The head of the 2 ← 0 band of ⁹Be¹⁹F⁻

For the ¹Σ⁺ state of ⁹Be¹⁹F⁻, let ρ = r/(1.428 Å) > 0 be the scaled bond length and z = 1 − 1/ρ. At rotational quantum number J, in cm⁻¹,

H_J = 1.352(−d²/dρ² + J(J + 1)/ρ²) + V, V = 191900z² − 204000z³ − 168000z⁴ − 69000z⁵ + 1800000z⁶.

The constant B = 1.352 belongs to the reduced mass 6.1126 u. V was fitted to CCSD(T)/def2-TZVPPD energies from 1.20 to 1.87 Å (rms error 4 cm⁻¹ about its unrounded minimum) and made to keep a single well outside that range; the rounded numbers define H_J.

Its eigenvalues are E(v, J), v = 0, 1, …. The R branch has lines R(J) = E(2, J + 1) − E(0, J). Find a J at which they stop rising and turn back, and prove it. All claims are about this model, not about experiment.

Bounds, including derived ones, are rounded outwards (lower ones down, upper ones up). Widths come from the rounded bounds, not all of which are printed.

An uncertified grid solution has rotational constants B₀ = 1.34082 and B₂ = 1.29564. With m = J + 1 the lines are then near 1960.19 + 2.63646m − 0.04518m², highest at J ≈ 28.2. The centrifugal term −4Dm³, with D = 1.352²/191900 = 9.53×10⁻⁶, moves this to 27.2, and the grid's own lines peak at J = 27. A proof needs opposite signs for

R(27) − R(26) = E(2, 28) − E(2, 27) − E(0, 27) + E(0, 26),
R(28) − R(27) = E(2, 29) − E(2, 28) − E(0, 28) + E(0, 27).

Upper bounds alone decide neither. Sharp lower bounds up to v = 2 need a rough one on v = 3. Sturm's theorem gives V ≥ 123600z² on z < 1. This Kratzer potential has the exact levels 123600·(1 − g/n²), with g = 123600/1.352 = 91420.1183 and n = v + ½ + √(g + (J + ½)²). Hence E(3, 26) ≥ 3722 (n = 307.016669), E(3, 27) ≥ 3792 (n = 307.105613), E(3, 28) ≥ 3864 (n = 307.197824) and E(3, 29) ≥ 3938 (n = 307.293299).

At J = 28, the 3 functions ρ^(367.5 + k) exp(−360ρ), k = 0, 1, 2, have Ritz values θ = 1588.73, 2564.02, 3514.05, rounded up. The residuals (H − θᵢ)φᵢ of the Ritz vectors have the Gram matrix

G ≈ [622.09, −248.93, 140.02; −248.93, 2607.9, −869.62; 140.02, −869.62, 6009.9].

The distances to 3864 are d = 2275.3, 1300.0, 349.96. Lehmann's lower bounds are the eigenvalues of the matrix form of Temple's formula,

θᵢδᵢⱼ − Gᵢⱼ/√(dᵢdⱼ) ≈ [1588.45, 0.14, −0.16; 0.14, 2562.01, 1.29; −0.16, 1.29, 3496.87],

namely E(0, 28) ≥ 1588.44, E(1, 28) ≥ 2562.00 and E(2, 28) ≥ 3496.87.

The table's first two rows take their upper bounds from ρ^367.5 to ρ^369.5, times exp(−360ρ), and each later row adds one power at either end. Widths of enclosures are relative to 2B = 2.704, the spacing of lines near the band's origin. Bounds that are not printed are kept to 6 decimals. Lehmann's times leave out optimizing the Kratzer potential and the exponents.

lower bounds | width of E(0, 28) | width of E(2, 28) | R(27) − R(26) | R(28) − R(27) | time
Kratzer | 3620% | 16000% | [−531, 532] | [−530, 532] | 300 ms
Lehmann, 3 functions | 11% | 635% | [−18, 18] | [−18, 18] | 30 ms
Lehmann, 5 functions | 0.022% | 615% | [−17, 17] | [−17, 17] | 30 ms
Lehmann, 7 functions | 0.00089% | 2.0% | [−0.01, 0.11] | [−0.11, 0.01] | 40 ms
Lehmann, 9 functions | 3.7×10⁻⁵% | 0.16% | [0.0448, 0.0530] | [−0.0544, −0.0451] | 40 ms
Lehmann, 11 functions | 3.7×10⁻⁵% | 0.0041% | [0.04902, 0.04924] | [−0.04958, −0.04934] | 40 ms

Both signs are first decided with 9 functions. The last row gives

J | E(0, J) | E(2, J + 1) | R(J)
26 | [1442.625712, 1442.625713] | [3440.210198, 3440.210295] | [1997.584485, 1997.584583]
27 | [1514.276624, 1514.276625] | [3511.91023, 3511.91034] | [1997.633605, 1997.633716]
28 | [1588.522191, 1588.522192] | [3586.10633, 3586.10645] | [1997.584138, 1997.584259]

So the R branch of ⁹Be¹⁹F⁻ turns back at J = 27, about 37.4 cm⁻¹ above the band's origin. The rigid estimate 28.2 is 1 line too late, and the corrected one, 27.2, names the right line.

Gaps and ratios use the printed bounds unless stated. Intermediate decimals and uncertified values are each rounded from full precision.